Two-sided bounds on the ionization energies of HNSi

HNSi is linear, in the order H–N–Si along z. It has N–H = 1.01 Å and N–Si = 1.56 Å. Ĥ is the Coulomb Hamiltonian of 10 electrons (12 more are frozen) in 9 orbitals: 5σ² 6σ² 7σ² 2π⁴ of Hartree–Fock (RHF) in cc-pVDZ, and the 4 virtual combinations closest to the STO-3G space. Its rounded integrals define a finite-basis problem, not the continuum one. Energies are in eV, with totals counted from E(RHF) = −343.935 Eh. The Fock levels are 5σ −29.21 (68% on N), 6σ −18.96 (54% on N), 7σ −11.33 (88% on Si), 2π −10.73 (77% on N), 3π 5.84 (77% on Si), 8σ 12.84 (41% on Si) and 9σ 20.71 (38% on N). Percentages are uncertified weights of orbitals on atoms and, below, of vectors in excitations i → a of the RHF determinant (only the largest are listed).

ψ is the lowest of 1436 ¹A₁ states (in C₂v). Bound the vertical ionization energies I₁ ≤ I₂ ≤ …, counted within each symmetry, to ²B₂ and ²A₁ states of HNSi⁺ in the same orbitals, with trial spaces of up to n + 1 holes and n particles (1h, 2h1p, …) and sharp floors under higher levels. Bounds are rounded outwards. Widths are taken from the printed bounds; other table entries, intermediate steps and diagnostics use unrounded values.

As exceptions, the intervals for I + ε and comparisons between bounds come from the printed numbers. In the tables, the Ritz value θ₁ is an upper bound, and so is rounded up.

A converged Temple bound fixes ψ's energy at −2.8370. Counted from there, Ritz values θ_j are upper bounds on I_j. Let W be the Gram matrix of their residuals, with W₁₁ = σ₁². Let β_m be level m + 1, rounded down after an untimed diagonalization and proved by a Cholesky factorization, so that I_(m+1) ≥ β_m. If θ_m < β_m, the eigenvalues of the m×m matrix θ_j δ_jk − W_jk/√((β_m − θ_j)(β_m − θ_k)) are lower bounds on I₁ to I_m (Lehmann; Temple for m = 1).

²B₂ has 2200 states, beginning with 90% 2π hole, 83% 2π² → 3π, 85% 2π² → 3π and 53% 7σ² → 3π, and β₁ = 18.19, β₂ = 19.28 and β₃ = 19.82. The bare 2π hole has θ = 10.727 + 2.837, and 35% of its variance is from 2h1p terms; its largest part is 13% 2π² → 3π. At 4h3p, θ₁ = 10.239, θ₂ = 18.356, W₁₁ = 3.426, W₂₂ = 11.65 and |W₁₂| = 1.465. Temple gives I₁ ≥ 10.239 − 3.426/(18.19 − 10.239) ≈ 9.80. For m = 2 the diagonal is 10.239 − 3.426/9.041 = 9.86 and 18.356 − 11.65/0.924 = 5.75, and the coupling 1.465/√(9.041×0.924) = 0.507, so I₁ ≥ 5.68 and I₂ ≥ 9.92.
space | size | ms | θ₁ | σ₁ | I₁ ≥ (m = 1) | I₁ ≥ (m = 2) | I₁ ≥ (m = 3) | I₂ without β₁
1h | 1 | 6 | 13.57 | 12.1 | −18.09 | – | – | –
2h1p | 26 | 18 | 11.75 | 7.84 | 2.20 | – | – | ≤ 22.55
3h2p | 200 | 23 | 10.52 | 4.77 | 7.55 | −128 | – | [7.98, 19.04]
4h3p | 725 | 92 | 10.24 | 1.85 | 9.80 | 5.68 | −6.93 | [9.92, 18.36]
5h4p | 1475 | 760 | 10.202 | 0.929 | 10.093 | 10.104 | 10.110 | [17.38, 18.21]
6h5p | 2000 | 2100 | 10.1938 | 0.258 | 10.1854 | 10.1864 | 10.1868 | [18.122, 18.194]
At 3h2p, m = 2 is 47 times looser than Temple.

²A₁ has 2308 states, beginning with 86% 7σ hole, 56% 7σ 2π → 3π, 92% 7σ 2π → 3π and 52% 6σ hole, and β₁ = 16.63, β₂ = 16.81 and β₃ = 18.80. The bare 7σ hole has θ = 11.328 + 2.837, and 17% of its variance is from 2h1p terms; its largest part is 23% 7σ 2π² → 3π². At 3h2p, Temple gives I₁ ≥ 10.882 − 4.109²/(16.63 − 10.882) ≈ 7.94.
space | size | ms | θ₁ | σ₁ | I₁ ≥ (m = 1) | I₁ ≥ (m = 2) | I₁ ≥ (m = 3)
1h | 3 | 22 | 14.17 | 11.2 | −36.99 | – | –
2h1p | 37 | 21 | 13.23 | 10.6 | −19.69 | – | −1581
3h2p | 229 | 25 | 10.89 | 4.11 | 7.94 | – | −25.37
4h3p | 767 | 100 | 10.79 | 3.42 | 8.78 | −89.22 | 9.08
5h4p | 1541 | 840 | 10.65 | 1.09 | 10.44 | 6.84 | 10.49
6h5p | 2079 | 2100 | 10.636 | 0.496 | 10.594 | 10.590 | 10.604
At 6h5p, m = 3 is 1.3 times as tight as Temple. At 4h3p, m = 2 is 50 times looser than Temple.

The best bounds, including those from β, compare with Koopmans' theorem (ε is the Fock level, as rounded) as follows, for the distinct tabulated levels enclosed to within 2 eV:
state | largest part | I | width/I | Koopmans' −ε | I + ε
1 ²B₂ | 90% 2π hole | [10.1868, 10.1938] | 0.069% | 10.73 | [−0.5432, −0.5362]
1 ²A₁ | 86% 7σ hole | [10.604, 10.636] | 0.30% | 11.33 | [−0.726, −0.694]
2 ²B₂ | 83% 2π² → 3π | [18.19, 18.194] | 0.022% | – | –